Bounds on the magnetization of the t–J model on the plaquette ladder at n = 3/4

Spin-½ electrons move on an infinite one-dimensional lattice with sites A, B, C and D in each cell, and the operators c are projected so that no site is doubly occupied. Each cell's bonds, with the far end's cell offset in brackets, are of three types:
  α (in plaquettes): A–B, C–D, with t = 1, J = 0.3
  β (in plaquettes): A–C, B–D, with t = 1, J = 0.3
  γ (between plaquettes): B–A(1), D–C(1), with t = 0.7, J = 0.15
Each site has three bonds.

  H = Σ_bonds [−t T_ij + J(S_i·S_j − (1/4) n_i n_j)],

with T_ij = Σ_σ (c†_iσ c_jσ + h.c.), n_i = n_i↑ + n_i↓ and S_i the spin at i. There are n = 3/4 electrons per site, or 3 per cell. Let m be twice the total Sᶻ per site, and e(m) the lowest energy per site at that m. How large can m be in a ground state, with and without a field term −b m?

Bounds are rounded outwards (lower ones down, upper ones up), the lines' intercepts down and trial values Φ up. Percentages come from the printed numbers, and the percentage of saturation is rounded up.

Lower bounds come from Anderson's argument. In a symmetry-averaged state equivalent terms have equal means, so one cell of H − μ Σ n_i − 2bSᶻ has the same mean as any cluster operator h with the same total coefficient for each type of term. That mean is at least the lowest level of h over all particle numbers. All sites are equivalent. The coefficients are optimized on the sites A0 B0 C0 D0 A1, and then on A0 B0 C0 D0 A1 B1 C1 D1 A2, in 6 s a point. Sites are named by position, so B1 is site B of cell 1. Upper bounds are from matrix-product states of bond dimension up to 56. The gap between the two is given relative to the energy 0.5524 that the lowest trial state gains over uncorrelated sites, filled at random. These have energy −0.0527.

At m = 1/12, with sites numbered from 1 as listed, the coefficients on five sites, at μ = 1.4 and b = 0, round to
  h = −1.14 T_12 − 0.86 T_34 − 0.86 T_13 − 1.14 T_24 − 1.4 T_25 + 0.36 S_1·S_2 + 0.24 S_3·S_4 + 0.24 S_1·S_3 + 0.36 S_2·S_4 + 0.3 S_2·S_5 − 0.18 n_1 n_2 + 0.03 n_3 n_4 + 0.03 n_1 n_3 − 0.18 n_2 n_4 − 0.075 n_2 n_5 − 0.88 n_1 − 2.06 n_2 − 0.97 n_3 − 0.88 n_4 − 0.81 n_5 − 0.02 Sᶻ_2 + 0.01 Sᶻ_4 + 0.01 Sᶻ_5.
With 0, 1, 2, … electrons the lowest levels are about 0.00, −3.80, −6.06, −6.947, −6.952, −6.64. The proved minimum gives e ≥ [−6.9518 + 1.4 × 3]/4 ≥ −0.6880. A separate certificate, not shown, has less rounded coefficients, and its own minimum over all particle numbers gives −0.6869.

At m = 7/12, the coefficients on five sites, at μ = 1.05 and b = 0.21, round to
  h = −1.4 T_12 − 0.6 T_34 − 0.6 T_13 − 1.4 T_24 − 1.4 T_25 + 0.36 S_1·S_2 + 0.24 S_3·S_4 + 0.24 S_1·S_3 + 0.36 S_2·S_4 + 0.3 S_2·S_5 − 0.62 n_1 n_2 + 0.47 n_3 n_4 + 0.48 n_1 n_3 − 0.63 n_2 n_4 − 0.075 n_2 n_5 − 0.62 n_1 − 1.45 n_2 − 1.17 n_3 − 0.62 n_4 − 0.34 n_5 − 0.47 Sᶻ_1 − 0.39 Sᶻ_2 − 0.14 Sᶻ_3 − 0.47 Sᶻ_4 − 0.21 Sᶻ_5.
The levels are about 0.00, −3.75, −5.53, −6.205, −6.206, −5.48. The proved minimum gives e ≥ [−6.2059 + 1.05 × 3 + 0.21 × 7/3]/4 ≥ −0.6415. A separate certificate with less rounded coefficients gives −0.6409.

The table's other lower bounds, including all those on 9 sites, come from separate certificates that are not shown. Unless stated otherwise, what follows uses the better lower bound in each row. Full polarization is m = 3/4. Each certificate holds at every m, as a line of slope b below e(m).
m | lower bound, 5 sites | lower bound, 9 sites | upper bound | gap | the better bound's line
0 | −0.6869 | −0.6328 | −0.6051 | 5.0% | −0.6328
1/12 | −0.6869 | −0.6302 | −0.6012 | 5.2% | −0.6342 + 0.047m
1/4 | −0.6828 | −0.6200 | −0.5905 | 5.3% | −0.6385 + 0.074m
5/12 | −0.6648 | −0.6044 | −0.5768 | 5.0% | −0.6549 + 0.121m
1/2 | −0.6544 | −0.5934 | −0.5694 | 4.3% | −0.6664 + 0.146m
7/12 | −0.6409 | −0.5802 | −0.5593 | 3.8% | −0.6759 + 0.164m
3/4 | −0.6009 | −0.5489 | −0.5317 | 3.1% | –
At full polarization any large enough b will do, so no line is listed.

Without a field, no line may lie above a trial energy at the ground state's m. Here the state with m = 0 reaches −0.6051, so m ≤ (−0.6051 + 0.6549)/0.121 ≤ 0.42. That is 56% of saturation at most. By convexity and spin reversal e(0) is the minimum, so full polarization costs at least −0.5489 + 0.6051 = 0.0562 and at most −0.5317 + 0.6328 = 0.1011 per site. To beat the state with m = 5/12, saturation needs b ≥ (−0.5489 + 0.5768)/(1/3) ≥ 0.083.

In a field, m minimizes e − bm. A line a + sm and a trial value Φ of e − bm then require a + (s − b)m ≤ Φ.
  At b = 0.04 the state with m = 0 reaches −0.6051, so m ≤ (−0.6051 + 0.6759)/(0.164 − 0.04) ≤ 0.58.
  At b = 0.06 the state with m = 1/12 reaches −0.6062, so m ≤ (−0.6062 + 0.6759)/(0.164 − 0.06) ≤ 0.68.
  At b = 0.14 the state with m = 7/12 reaches −0.6409, so m ≥ (−0.6409 + 0.6342)/(0.047 − 0.14) ≥ 0.07.
  At b = 0.1 the table's lines give no useful limit on m.

Convexity also brackets the field that holds a given m between chords (lower limits under 0.01 are left out):
  m = 1/12: b ≤ (−0.5593 + 0.6302)/0.5 ≤ 0.15
  m = 1/4: b ≤ (−0.5317 + 0.6200)/0.5 ≤ 0.18
  m = 5/12: b ≤ (−0.5317 + 0.6044)/(1/3) ≤ 0.22
  m = 1/2: b ≥ (−0.5934 + 0.6051)/0.5 ≥ 0.02 and b ≤ (−0.5317 + 0.5934)/0.25 ≤ 0.25
  m = 7/12: b ≥ (−0.5802 + 0.6051)/(7/12) ≥ 0.04 and b ≤ (−0.5317 + 0.5802)/(1/6) ≤ 0.30